Lower bounds from spin-reflection positivity for 1,8-naphthoquinodimethane in the Pariser–Parr–Pople model

The molecule is C₁₂H₁₀, with the SMILES [CH2]c1cccc2cccc([CH2])c12. Its 12 carbons, numbered in that order, have one π orbital each, and the 13 bonds are 1–2–…–11, 2–12, 6–12 and 10–12. The Hamiltonian is H = −t Σ hᵢⱼ + U Σ nᵢ↑nᵢ↓ + Σ Vᵢⱼ(nᵢ − 1)(nⱼ − 1), where hᵢⱼ = Σσ (c†ᵢσ cⱼσ + h.c.) hops along a bond. Here t = 2.4 eV and U = 11.13 eV. The geometry is idealized as flat, with bonds of 1.4 Å, regular rings and radial bonds from the rings. The last sum has each pair of atoms once. At r Å apart, Vᵢⱼ is the Mataga–Nishimoto form U/(1 + Ur/14.4) rounded to 0.01 eV, which at the shortest distances gives 5.35 eV at 1.40 Å, 3.87 eV at 2.425 Å and 3.52 eV at 2.80 Å.

E(M) is the lowest energy of this finite lattice model with 12 π electrons and Sᶻ = M, that is, with total spin at least M. We certify these energies and the spin gap.

Bounds are rounded outwards (lower ones down, upper ones up), unless marked ≈. Differences and percentages come from the printed numbers, and errors marked < are rounded up.

Atoms 1, 3, 5, 7, 9, 11 and 12 form one sublattice, against five in the other, and we start from half the difference, M = 1. Exchange particles and holes for the down spins, with a sign on one sublattice. A state becomes a 792×792 matrix W, indexed by the occupations a of seven up electrons and b of seven down holes. H acts as L(W) = TW + WT + D∘W, where T is the spinless hopping, ∘ multiplies entries, and D(a, b) = ½Σᵢⱼ Vᵢⱼ(aᵢ − bᵢ)(aⱼ − bⱼ) with Vᵢᵢ = 11.13 eV. Moving one electron from atom 1 to 2 costs D = 11.13 − 5.35 = 5.78 eV. The matrix V has no eigenvalue below 4.42 eV, so the cross term −a·Vb is minus a Gram matrix.

Replacing a Hermitian W by |W| can't raise that term and changes no other, so some lowest state has W₀ ⪰ 0 (Lieb). If W ≻ 0 and L(W) ⪰ eW, then E(1) tr(W₀W) = tr(W₀L(W)) ≥ e tr(W₀W). This matrix form of Barta's bound needs only 792×792 factorizations for 627,264 amplitudes. The Hückel levels are ±5.746, ±4.157, ±3.614, ±2.400 (twice) and 0 (twice) eV. W = 1 has L(W) = 2T, so the lowest seven give e ≈ 2×(−18.317) = −36.634 eV. The best determinant found gives −20.62256 eV and a converged Lanczos vector −22.60568 eV. Errors below are measured from the latter, as shares of the correlation energy between the two, 1.98312 eV.

The matrix exp(−βT) is a projected spin-density-wave state, and multiplying its entries by exp(−gD), a Jastrow factor, keeps it positive (β and g are in 1/eV). With tr W² = 1 and δ = 10⁻⁷ added to the diagonal, the largest e and the Rayleigh quotient bracket E(1) (a dash is below −100):

β | g = 0 | g = 0.02 | g = 0.05 | g = 0.07 | g = 0.1
0.15 | [−26.8, −16.3] | [−27.4, −15.3] | [−28.4, −13.8] | [−29.0, −12.7] | [−29.9, −11.2]
0.3 | [−85, −20.3] | [−32.5, −20.2] | [−24.8, −19.6] | [−25.4, −18.9] | [−26.4, −17.5]
0.4 | [–, −20.6] | [−67, −21.0] | [−24.6, −21.0] | [−24.3, −20.6] | [−25.3, −19.6]
0.7 | [–, −20.1] | [–, −21.1] | [−42, −22.03] | [−29.8, −22.19] | [−27.6, −21.84]
1.5 | [–, −19.4] | [–, −20.6] | [−79, −21.78] | [−63, −22.17] | [−49, −22.16]
3 | [–, −19.2] | [–, −20.4] | [–, −21.69] | [–, −22.09] | [−100, −22.12]

The best lower bound here, at β = 0.4 and g = 0.07, errs by 85%, and the best upper bound, at β = 0.7 and g = 0.07, by 21%. Lanczos vectors grown from W = 1 needn't be positive, so δ is tuned for their lower bounds.

steps | least eigenvalue of W | δ | E(1) ≥ | error | E(1) ≤ | error
4 | −0.03 | 0.1 | −29.01 | 323% | −17.978 | 233%
8 | −0.01 | 0.1 | −25.77 | 160% | −21.801 | 41%
12 | −0.003 | 0.03 | −28.20 | 282% | −22.540 | 3.3%
16 | −8×10⁻⁴ | 0.003 | −26.33 | 188% | −22.6020 | 0.19%
24 | −6×10⁻⁵ | 3×10⁻⁴ | −22.94 | 17% | −22.60564 | 0.0020%
32 | −5×10⁻⁶ | 3×10⁻⁵ | −22.634 | 1.4% | −22.60568 | <0.0006%

After 89 Lanczos steps, W's eigenvalues begin 0.882, 0.191, 0.169, 0.152 and 0.146. With δ = 10⁻⁹ it proves −22.60569 ≤ E(1) ≤ −22.60568 eV, in 5.2 s. Other sectors go the same way.

M | size of W | free electrons | E(M) ≥ | E(M) ≤ | E(M) − E(M − 1)
0 | 924 | −36.634 | −22.6057 | −22.6056 | –
1 | 792 | −36.634 | −22.6057 | −22.6056 | [−0.0001, 0.0001]
2 | 495 | −31.834 | −19.6947 | −19.6946 | [2.9109, 2.9111]
3 | 220 | −27.034 | −16.2266 | −16.2264 | [3.4680, 3.4683]
4 | 66 | −19.806 | −11.6842 | −11.6841 | [4.5422, 4.5425]
5 | 12 | −11.492 | −6.7035 | −6.7034 | [4.9806, 4.9808]
6 | 1 | 0.000 | 0.0000 | 0.0000 | [6.7034, 6.7035]

So E(1) belongs to a triplet, no state lies more than 0.0001 eV below it, and the lowest state of higher spin is 2.9109 to 2.9111 eV above it, against 4.800 eV for free electrons.